11 repelling beads joined by 16 springs

Classical beads a to k move in three dimensions. Each of the springs ab, ag, ah, ai, bc, bd, bk, cd, de, ef, ej, ek, fg, fh, fi, jk has the energy r²/2, and each of the 55 pairs of beads adds 1/r, r being their distance. Springs can cross. Enclose the lowest energy E₀.

Bounds are rounded outwards (lower ones down, upper ones up), the best c down, and energies in other dimensions up. Unless stated otherwise, gaps come from the printed bounds, and shares of the gap are rounded so that they add up.

For any w > 0, 1/r ≥ m(w) − wr²/2 with m = (3/2)w^(1/3), and equality at w = 1/r³. Giving each pair a weight w leaves Σ m(w) plus a quadratic form in the positions, with the matrix Ω = L − L(w), where L is the springs' graph Laplacian and L(w) that of the weights. So Ω ⪰ 0 proves E₀ ≥ Σ m(w).

Equal weights. The degrees are 4, 4, 2, 3, 4, 4, 2, 2, 2, 2, 3, and det(λ − L) = λ(λ − 2)²(λ − 3)(λ − 5)(λ³ − 10λ² + 25λ − 11)(λ³ − 10λ² + 29λ − 21). Its lowest nonzero root, 0.5573, must cover the eigenvalue 11w of L(w), so w = 0.05066 (rounded down) and E₀ ≥ 30.52.

Paths. There are 16, 22, 17 pairs at graph distances D = 1, 2, 3. Try w = c/D³. By Cauchy–Schwarz a pair's r² is at most D times the sum of r² along a shortest path, so it loads each spring there by c/D², shared equally among such paths. The loads, divided by c, are
ab ef: 1 + 6/4 + 8/9 = 3.3889
bk de: 1 + 4/4 + (17/5)/9 = 2.3778
bc ej: 1 + 2/4 + (7/2)/9 = 1.8889
ag ah ai fg fh fi: 1 + (7/3)/4 + (12/5)/9 = 1.85
bd ek: 1 + 2/4 + (19/10)/9 = 1.7111
cd jk: 1 + 1/4 + (3/2)/9 = 1.4167
Loads up to 1 keep Ω ⪰ 0, so c ≈ 0.2951. The unrounded c gives m ≈ 0.9986, 0.4993, 0.3329 and E₀ ≥ 32.62. Testing Ω directly allows c = 0.4339, for 37.09.

Free weights. E is convex in the Gram matrix of the beads, so its minimum in 10 dimensions is easy to find, and its unrounded distances give the best w, here rounded down.
pairs | D | r | w | m | r in 3D
ab ef | 1 | 1.774 | 0.179 | 0.8454 | 1.79
ag ah ai fg fh fi | 1 | 1.253 | 0.508 | 1.1969 | 1.22–1.30
bc ej | 1 | 1.233 | 0.533 | 1.2162 | 1.23
bd ek | 1 | 1.083 | 0.788 | 1.3855 | 1.08
bk de | 1 | 1.485 | 0.305 | 1.0097 | 1.49
cd jk | 1 | 1.112 | 0.727 | 1.3488 | 1.11
ac fj | 2 | 2.812 | 0.0449 | 0.5331 | 2.83
ad fk | 2 | 2.535 | 0.0613 | 0.5914 | 2.55
af | 2 | 1.293 | 0.462 | 1.1596 | 1.29
ak df | 2 | 2.681 | 0.0518 | 0.5592 | 2.71
be | 2 | 1.646 | 0.224 | 0.9110 | 1.65
bg bh bi eg eh ei | 2 | 2.640 | 0.0543 | 0.5680 | 2.43–3.02
bj ce | 2 | 2.479 | 0.0656 | 0.6050 | 2.49
ck dj | 2 | 2.217 | 0.0918 | 0.6767 | 2.21
dk | 2 | 1.551 | 0.268 | 0.9671 | 1.53
gh gi hi | 2 | 1.571 | 0.257 | 0.9537 | 1.31–2.02
ae bf | 3 | 2.297 | 0.0825 | 0.6530 | 2.31
aj cf | 3 | 3.390 | 0.0256 | 0.4421 | 3.42
cg ch ci gj hj ij | 3 | 3.665 | 0.0203 | 0.4092 | 3.28–4.07
cj | 3 | 3.117 | 0.033 | 0.4811 | 3.12
dg dh di gk hk ik | 3 | 3.210 | 0.0302 | 0.4671 | 2.76–3.64
Ω has the diagonal 1.569, 1.66, 0.418, 0.617, 1.66, 1.569, 0.26, 0.26, 0.26, 0.418, 0.617, and exact elimination finds only the positive pivots 1.57, 1.23, 0.257, 0.139, 0.05, 0.194, 0.002, 0.002, 0.0008, 0.004. So E₀ ≥ 41.95. Weights of 14 digits (0.01 s) give 41.97, and with the best of 150 descents in 3D,
41.97 ≤ E₀ ≤ 42.20.

Relative to the upper bound, the gap is 28% with equal weights, 23% with paths, 12% with the best c and 0.55% with free weights. The relaxed optimum spans 5 dimensions (numerically), with Σx² = 19.7, 7.33, 1.23, 1.23, 0.923 along its principal axes. The trial has Σx² = 20.4, 7.73, 2.54. Of the gap, from unrounded values, 0.4% is the quadratic form Ω, and the tangents lose 99.6%, led by the rows of gh (56.9%), dg (16.1%) and bg (15.7%). The best energies found in 1D (60.78) and in 2D (43.27) obey the same bound.